4-state Potts model on the spinel cation lattice, with J₁, J₂, J₃, J₄ and J₅

The infinite spinel cation lattice has sites (1,1,−3), (3,−1,−1) of type A and (0,0,0), (2,2,0), (2,0,2), (0,2,2) of type B, repeated with periods (4,4,0), (4,0,4) and (0,4,4), with metric R² = x² + y² + z². Each site has one of 4 colours s, and H = Σ J δ(sᵢ, sⱼ), counting each pair once, with couplings labelled by symmetry class.

class | R² | example | pairs per site
1 | 8 | (0,0,0) to (2,2,0), B–B | 2
2 | 11 | (−3,1,1) to (0,0,0), A–B | 4
3 | 12 | (−1,3,−1) to (−3,1,1), A–A | 2/3
4 | 24 | (0,0,0) to (4,−2,2), B–B | 4
5 | 27 | (5,1,1) to (0,0,0), A–B | 4

Bound the ground-state energy per site, E₀, for (J₁, J₂, J₃, J₄, J₅) = (3, 2, −1, −1, 1), (4, 3, 3, −2, 1), (−10, 5, 8, 7, 7) and (12, 5, 4, −1, −2).

With spatial averages P = ⟨δ(sᵢ, sⱼ)⟩, the energy per site is E = 2J₁P₁ + 4J₂P₂ + (2/3)J₃P₃ + 4J₄P₄ + 4J₅P₅. An inequality that holds in every state of a small cluster can be averaged over all the cluster's symmetry images. That makes it a linear constraint on these moments in any configuration, periodic or not. Below, a, b, c, … are the values on a cluster's sites, in order, and brackets give the classes of their pairs. Each step adds a constraint that the last optimum violates, and minimizes E again. The steps were picked from a wider search, with the final certificate known.

For (3, 2, −1, −1, 1), E = 6P₁ + 8P₂ − (2/3)P₃ − 4P₄ + 4P₅. Term by term, E ≥ −14/3 at the moments (P₁, P₂, P₃, P₄, P₅) = (0, 0, 1, 1, 0).
On the triangle a (0,0,0), b (2,2,0), c (4,−2,2) [ab in class 1; ac, bc in 4], weights 1, 1, −1 give ⟨Σ N²⟩ = 3 + 2P₁ − 4P₄ ≥ 1, or L₁ = 1 + P₁ − 2P₄ ≥ 0. Here N is the total weight of the sites of one colour, and 4 integers with a given sum have the least Σ N² when as equal as possible. It was −1 at the last optimum; now linear programming gives E ≥ −8/3 at (0, 0, 1, 1/2, 0).
On the 5-site cluster a (0,0,0), b (2,2,0), c (−3,1,1), d (2,0,2), e (0,2,2) [ab, ad, ae, bd, be, de in 1; ac, ce in 2; bc, cd in 5], unit weights give ⟨Σ N²⟩ = 5 + 12P₁ + 4P₂ + 4P₅ ≥ 4+1+1+1, or L₂ = −1 + 6P₁ + 2P₂ + 2P₅ ≥ 0. It was −1; now E ≥ −2 at (1/6, 0, 1, 7/12, 0).
The certificate is E + 2 = 2L₁ + (2/3)L₂ + (20/3)P₂ + (2/3)(1 − P₃) + (8/3)P₅, in which no term is negative. From above, a search of periodic cells suggests colour 1 at (4,2,−2), (0,0,0), (−2,4,2), (2,−2,4); colour 2 at (−2,0,−2), (2,2,0), (4,−2,2), (0,4,4); colour 3 at (3,−1,−1), (−1,3,−1), (5,1,1), (1,5,1), (−1,−1,3), (3,3,3), (1,1,5), (5,5,5); otherwise colour 4, with periods (8,0,0), (0,8,0), (0,0,8) (24-site cell). Per cell 8 of 48, 0 of 96, 16 of 16, 56 of 96 and 0 of 96 pairs are alike, which matches the optimum, so E₀ = −2.
Relative to the ordering energy (a uniformly random configuration’s energy minus this one’s), 10/3 + 2 = 16/3, the gap went 50%, 13%, 0, and dropping one constraint reopens it to 31% (L₁) or 13% (L₂). For general couplings the multipliers are −2J₄ on L₁, (J₁ + J₄)/3 on L₂, (12J₂ − 2J₁ − 2J₄)/3 on P₂, −2J₃/3 on (1 − P₃) and (12J₅ − 2J₁ − 2J₄)/3 on P₅. Varying J₄ alone, the proof holds for −3 ≤ J₄ ≤ 0. Above 0 the structure is beaten by colour 1 at (0,0,0); colour 2 at (2,0,2); colour 3 at (2,2,0), (0,2,2); otherwise colour 4, with periods (4,4,0), (4,0,4), (0,4,4) (6-site cell), with moments (1/6, 0, 1, 1/6, 0).

For (4, 3, 3, −2, 1), E = 8P₁ + 12P₂ + 2P₃ − 8P₄ + 4P₅. With L₁ and L₂, E ≥ −10/3 at (1/6, 0, 0, 7/12, 0).
On a (3,−1,−1), b (0,0,0), c (2,2,0), d (1,−3,1), e (2,0,2) [bc, be, ce in 1; ab, ac, ae, bd, de in 2; ad in 3; cd in 5], unit weights give ⟨Σ N²⟩ = 5 + 6P₁ + 10P₂ + 2P₃ + 2P₅ ≥ 4+1+1+1, or L₃ = −1 + 3P₁ + 5P₂ + P₃ + P₅ ≥ 0. It was −1/2; now E ≥ −8/3 at (1/3, 0, 0, 2/3, 0).
The certificate is E + 8/3 = 4L₁ + (4/3)L₃ + (16/3)P₂ + (2/3)P₃ + (8/3)P₅. Take colour 1 where 2x + y ≡ 1, 5 mod 8; colour 2 for 3, 7; colour 3 for 0, 2; otherwise colour 4 (12-site cell). Per cell 8 of 24, 0 of 48, 0 of 8, 32 of 48 and 0 of 48 pairs are alike, which matches the optimum, so E₀ = −8/3.
Relative to the ordering energy, 9/2 + 8/3 = 43/6, the gap went 9.3%, 0, and dropping one constraint reopens it to 42% (L₁) or 9.3% (L₃). As P₁ = 1/3 + (1/3)L₃ − (5/3)P₂ − (1/3)P₃ − (1/3)P₅, any configuration within ε of E₀ has 1/3 − (1/2)ε ≤ P₁ ≤ 1/3 + (1/4)ε.

For (−10, 5, 8, 7, 7), E = −20P₁ + 20P₂ + (16/3)P₃ + 28P₄ + 28P₅. With L₁ to L₃, E ≥ −20 at (1, 0, 0, 0, 0).
On (−2,−2,0), (0,0,0), (2,0,2) [ab, bc in 1; ac in 4], weights 1, −1, 1 give ⟨Σ N²⟩ = 3 − 4P₁ + 2P₄ ≥ 1, or L₄ = 1 − 2P₁ + P₄ ≥ 0. It was −1; now E ≥ −10 at (1/2, 0, 0, 0, 0).
On a (−4,2,−2), b (−1,3,−1), c (0,0,0), d (−3,1,1), e (−2,4,2) [ab, ad, bc, be, cd, de in 2; bd in 3; ac, ae, ce in 4], unit weights give ⟨Σ N²⟩ = 5 + 12P₂ + 2P₃ + 6P₄ ≥ 4+1+1+1, or L₅ = −1 + 6P₂ + P₃ + 3P₄ ≥ 0. It was −1; now E ≥ −20/3 at (1/2, 1/6, 0, 0, 0).
On a (0,−2,−2), b (4,−4,0), c (0,0,0), d (4,−2,2), e (2,0,2) [ac, bd, ce, de in 1; ab, ae, be, cd in 4; ad, bc in a further class 6′, with R² = 32], weights 1, 1, −1, −1, 1 give ⟨Σ N²⟩ = 5 − 8P₁ + 8P₄ − 4P₆′ ≥ 1, or 1 − 2P₁ + 2P₄ − P₆′ ≥ 0. On a (4,0,−4), b (3,−1,−1), c (4,−4,0), d (0,0,0), e (5,1,1) [ab, bc, bd in 2; be in 3; ae, ce, de in 5; ac, ad, cd in 6′], unit weights give ⟨Σ N²⟩ = 5 + 6P₂ + 2P₃ + 6P₅ + 6P₆′ ≥ 4+1+1+1, or −1 + 3P₂ + P₃ + 3P₅ + 3P₆′ ≥ 0. Adding these two with weights 3 and 1 cancels P₆′ and leaves L₆ = 2 − 6P₁ + 3P₂ + P₃ + 6P₄ + 3P₅ ≥ 0. It was −1/2; now E ≥ −5 at (5/12, 1/6, 0, 0, 0).
The certificate is E + 5 = (5/3)L₅ + (10/3)L₆ + (1/3)P₃ + 3P₄ + 18P₅. Take colour 1 at (4,−2,−6), (−2,4,−6), (1,1,−3), (−2,−2,0), (4,4,0), (4,−2,2), (−2,4,2), (1,1,5), (−2,−2,8), (4,4,8); colour 2 at (2,0,−6), (0,2,−6), (5,5,−3), (0,0,0), (2,2,0), (2,0,2), (0,2,2), (5,5,5), (0,0,8), (2,2,8); colour 3 at (2,−2,−4), (4,0,−4), (−2,2,−4), (0,4,−4), (3,−1,−1), (−1,3,−1), (−1,−1,3), (3,3,3), (0,−2,6), (−2,0,6), (4,2,6), (2,4,6), (5,1,9), (1,5,9); otherwise colour 4, with periods (8,0,0), (0,8,0), (0,0,16) (48-site cell). Per cell 40 of 96, 32 of 192, 0 of 32, 0 of 192 and 0 of 192 pairs are alike, which matches the optimum, so E₀ = −5.
Relative to the ordering energy, 46/3 + 5 = 61/3, the gap went 74%, 25%, 8.2%, 0, and dropping one constraint reopens it to 8.2% (L₅) or 8.2% (L₆). The simpler choice of colour 1 at (3,−1,−1), (0,2,2), (−2,4,2), (−2,2,4), (0,4,4); colour 2 at (−1,3,−1), (4,−2,2), (2,0,2), (2,−2,4), (4,0,4); colour 3 at (5,1,1), (1,5,1), (−1,−1,3), (3,3,3), (1,1,5), (5,5,5); otherwise colour 4, with periods (8,0,0), (0,8,0), (0,0,8) (24-site cell) has moments (7/12, 0, 1/2, 1/6, 0), so the certificate's nonzero terms are P₃ = 1/2 and P₄ = 1/6, and it lies (1/3)·(1/2) + 3·(1/6) = 2/3 above the lower bound.

For (12, 5, 4, −1, −2), E = 24P₁ + 20P₂ + (8/3)P₃ − 4P₄ − 8P₅. With L₁ to L₆, E ≥ −10 at (0, 0, 0, 1/2, 1).
On (0,0,0), (5,1,1), (0,2,2) [ac in 1; ab, bc in 5], weights 1, −1, 1 give ⟨Σ N²⟩ = 3 + 2P₁ − 4P₅ ≥ 1, or L₇ = 1 + P₁ − 2P₅ ≥ 0. It was −1; now E ≥ −14/3 at (0, 0, 1/2, 1/2, 1/2).
On the tetrahedron a (6,−2,0), b (0,0,0), c (1,−3,1), d (2,0,2) [bd in 1; bc, cd in 2; ad in 4; ac in 5; ab in a further class 7, with R² = 40], weights −1, 1, 1, 1 give ⟨Σ N²⟩ = 4 + 2P₁ + 4P₂ − 2P₄ − 2P₅ − 2P₇ ≥ 1+1, or 1 + P₁ + 2P₂ − P₄ − P₅ − P₇ ≥ 0. On a (0,−2,−2), b (3,−1,−1), c (0,0,0), d (1,−3,1), e (4,−2,2), f (2,0,2) [ac, cf, ef in 1; ab, ad, bc, be, bf, cd, de, df in 2; bd in 3; af, ce in 4; ae in 6′], unit weights give ⟨Σ N²⟩ = 6 + 6P₁ + 16P₂ + 2P₃ + 4P₄ + 2P₆′ ≥ 4+4+1+1, or −2 + 3P₁ + 8P₂ + P₃ + 2P₄ + P₆′ ≥ 0. On a (−2,0,−2), b (0,0,0), c (−4,4,0), d (−4,−2,2), e (0,2,2), f (−2,2,4) [ab, be, ef in 1; ac, ad, ae, bd, bf, ce, cf, df in 4; bc, de in 6′; af, cd in 7], weights 1, 1, −1, −1, 1, 1 give ⟨Σ N²⟩ = 6 + 6P₁ − 8P₄ − 4P₆′ + 4P₇ ≥ 1+1, or 2 + 3P₁ − 4P₄ − 2P₆′ + 2P₇ ≥ 0. Adding these three with weights 2, 2 and 1 cancels P₆′ and P₇ and leaves L₈ = 11P₁ + 20P₂ + 2P₃ − 2P₄ − 2P₅ ≥ 0. It was −1; now E ≥ −4 at (0, 1/10, 0, 1/2, 1/2).
On the sites of L₂, weights 1, 1, −1, 1, 1 give ⟨Σ N²⟩ = 5 + 12P₁ − 4P₂ − 4P₅ ≥ 1+1+1, or L₉ = 1 + 6P₁ − 2P₂ − 2P₅ ≥ 0. It was −1/5; now E ≥ −218/59 at (2/59, 5/59, 0, 61/118, 61/118).
On a (−1,3,−1), b (0,0,0), c (2,2,0), d (−3,1,1), e (2,0,2), f (0,2,2), with [ab] for δ(a, b), add these lines, whose means follow the arrows:
  2([be] + [ce] + [ef]) + [bc] + [bf] + [cf] → 9P₁
  [ab] + [ac] + [af] − ([bd] + [df]) → P₂
  [ad] → P₃
  −[cd] − 2[de] → −3P₅
Over 4⁶ states the least sum is −1, so L₁₀ = 1 + 9P₁ + P₂ + P₃ − 3P₅ ≥ 0. It was −19/118; now E ≥ −422/117 at (1/39, 5/78, 19/78, 20/39, 20/39).
On (0,0,0), (5,1,1), (3,3,3) [bc in 3; ab in 5; ac in a further class 5′, with R² = 27], weights −1, 1, 1 give ⟨Σ N²⟩ = 3 + 2P₃ − 2P₅ − 2P₅′ ≥ 1, or 1 + P₃ − P₅ − P₅′ ≥ 0. On a (−2,−2,0), b (0,0,0), c (2,2,0), d (1,1,5) [ab, bc in 1; bd, cd in 5; ac in a further class 6″, with R² = 32; ad in a further class 8, with R² = 43], weights 1, 1, 1, −1 give ⟨Σ N²⟩ = 4 + 4P₁ − 4P₅ + 2P₆″ − 2P₈ ≥ 1+1, or 1 + 2P₁ − 2P₅ + P₆″ − P₈ ≥ 0. On the tetrahedron a (5,−3,−3), b (0,0,0), c (2,2,0), d (4,−2,2) [bc in 1; bd, cd in 4; ad in 5; ab, ac in 8], weights 1, 1, 1, −1 give ⟨Σ N²⟩ = 4 + 2P₁ − 4P₄ − 2P₅ + 4P₈ ≥ 1+1, or 1 + P₁ − 2P₄ − P₅ + 2P₈ ≥ 0. On a (4,2,−2), b (−1,3,−1), c (0,0,0), d (4,4,0), e (2,0,2), f (0,2,2) [ad, ce, cf, ef in 1; bc, bf in 2; ac, ae, de, df in 4; ab, bd in 5; be in 5′; af, cd in 6″], weights −1, 1, 1, −1, 1, 1 give ⟨Σ N²⟩ = 6 + 8P₁ + 4P₂ − 8P₄ − 4P₅ + 2P₅′ − 4P₆″ ≥ 1+1, or 2 + 4P₁ + 2P₂ − 4P₄ − 2P₅ + P₅′ − 2P₆″ ≥ 0. Adding these four with weights 1, 2, 1 and 1 cancels P₅′, P₆″ and P₈ and leaves L₁₁ = 6 + 9P₁ + 2P₂ + P₃ − 6P₄ − 8P₅ ≥ 0. It was −15/26; now E ≥ −247/72 at (1/48, 5/96, 7/24, 5/12, 49/96).
On the tetrahedron a (1,1,−3), b (3,−1,−1), c (0,0,0), d (4,4,0) [ac, bc in 2; ab in 3; bd in 5; ad in 5′; cd in 6″], weights 1, 1, 1, −1 give ⟨Σ N²⟩ = 4 + 4P₂ + 2P₃ − 2P₅ − 2P₅′ − 2P₆″ ≥ 1+1, or 1 + 2P₂ + P₃ − P₅ − P₅′ − P₆″ ≥ 0. On a (−2,−2,0), b (0,0,0), c (2,2,0), d (1,1,5) [ab, bc in 1; bd, cd in 5; ac in 6″; ad in 8], weights 1, 1, 1, −1 give ⟨Σ N²⟩ = 4 + 4P₁ − 4P₅ + 2P₆″ − 2P₈ ≥ 1+1, or 1 + 2P₁ − 2P₅ + P₆″ − P₈ ≥ 0. On the tetrahedron a (5,−3,−3), b (0,0,0), c (2,2,0), d (4,−2,2) [bc in 1; bd, cd in 4; ad in 5; ab, ac in 8], weights 1, 1, 1, −1 give ⟨Σ N²⟩ = 4 + 2P₁ − 4P₄ − 2P₅ + 4P₈ ≥ 1+1, or 1 + P₁ − 2P₄ − P₅ + 2P₈ ≥ 0. On a (4,2,−2), b (−1,3,−1), c (0,0,0), d (4,4,0), e (2,0,2), f (0,2,2) [ad, ce, cf, ef in 1; bc, bf in 2; ac, ae, de, df in 4; ab, bd in 5; be in 5′; af, cd in 6″], weights −1, 1, 1, −1, 1, 1 give ⟨Σ N²⟩ = 6 + 8P₁ + 4P₂ − 8P₄ − 4P₅ + 2P₅′ − 4P₆″ ≥ 1+1, or 2 + 4P₁ + 2P₂ − 4P₄ − 2P₅ + P₅′ − 2P₆″ ≥ 0. Adding these four with weights 2, 6, 3 and 2 cancels P₅′, P₆″ and P₈ and leaves L₁₂ = 15 + 23P₁ + 8P₂ + 2P₃ − 14P₄ − 21P₅ ≥ 0. It was −7/96; now E ≥ −89/26 at (11/780, 3/52, 7/26, 137/312, 63/130).
The certificate is E + 89/26 = (41/39)L₈ + (89/78)L₉ + (11/39)L₁₀ + (1/13)L₁₁ + (4/39)L₁₂. Take colour 1 at (1,1,−3), (−2,0,−2), (6,0,−2), (3,−1,−1), (−6,2,0), (4,4,0), (−2,6,0), (0,2,2); colour 2 at (−2,−2,0), (8,0,0), (2,2,0), (4,−2,2), (−2,4,2), (−5,3,3), (1,1,5), (−2,0,6); colour 3 at (4,2,−2), (6,−2,0), (0,0,0), (1,−3,1), (1,5,1), (3,3,3), (−1,7,3), (4,0,4), (−2,2,4), (0,−2,6); otherwise colour 4, with periods (8,4,−4), (8,−4,4), (4,8,4) (36-site cell). Per cell 0 of 72, 12 of 144, 10 of 24, 60 of 144 and 60 of 144 pairs are alike, and the moments are (0, 1/12, 5/12, 5/12, 5/12), so −89/26 ≤ E₀ ≤ −20/9. The gap, (41/39)·(5/6) + (11/39)·(1/4) + (1/13)·(3/4) + (4/39)·(23/12) = 281/234, comes from L₈ = 5/6, L₁₀ = 1/4, L₁₁ = 3/4 and L₁₂ = 23/12. The search did not close it.
Relative to the ordering energy, 26/3 + 20/9 = 98/9, the gap went 71%, 22%, 16%, 14%, 13%, 11%, 11%, and dropping one constraint widens it to 19% (L₈) or 12% (L₉). Dropping another loses only 0.37% (L₁₀), 0.050% (L₁₁) or 0.069% (L₁₂) of that energy. The simpler choice of colour 1 at (2,0,−6), (2,0,2), (0,0,8); colour 2 at (3,−1,−1), (−2,−2,0), (5,1,1), (−6,0,2), (0,2,2); colour 3 at (0,−2,−2), (2,2,0), (−1,−1,3), (0,4,4), (1,1,5); otherwise colour 4, with periods (4,0,4), (0,8,0), (−4,4,8) (18-site cell) has moments (0, 1/12, 1/2, 7/18, 5/12), so the certificate's nonzero terms are L₈ = 19/18, L₁₀ = 1/3, L₁₁ = 1 and L₁₂ = 89/36, and it lies (41/39)·(19/18) + (11/39)·(1/3) + (1/13)·1 + (4/39)·(89/36) = 359/234 above the lower bound.

The searches whose results were kept took 1 s.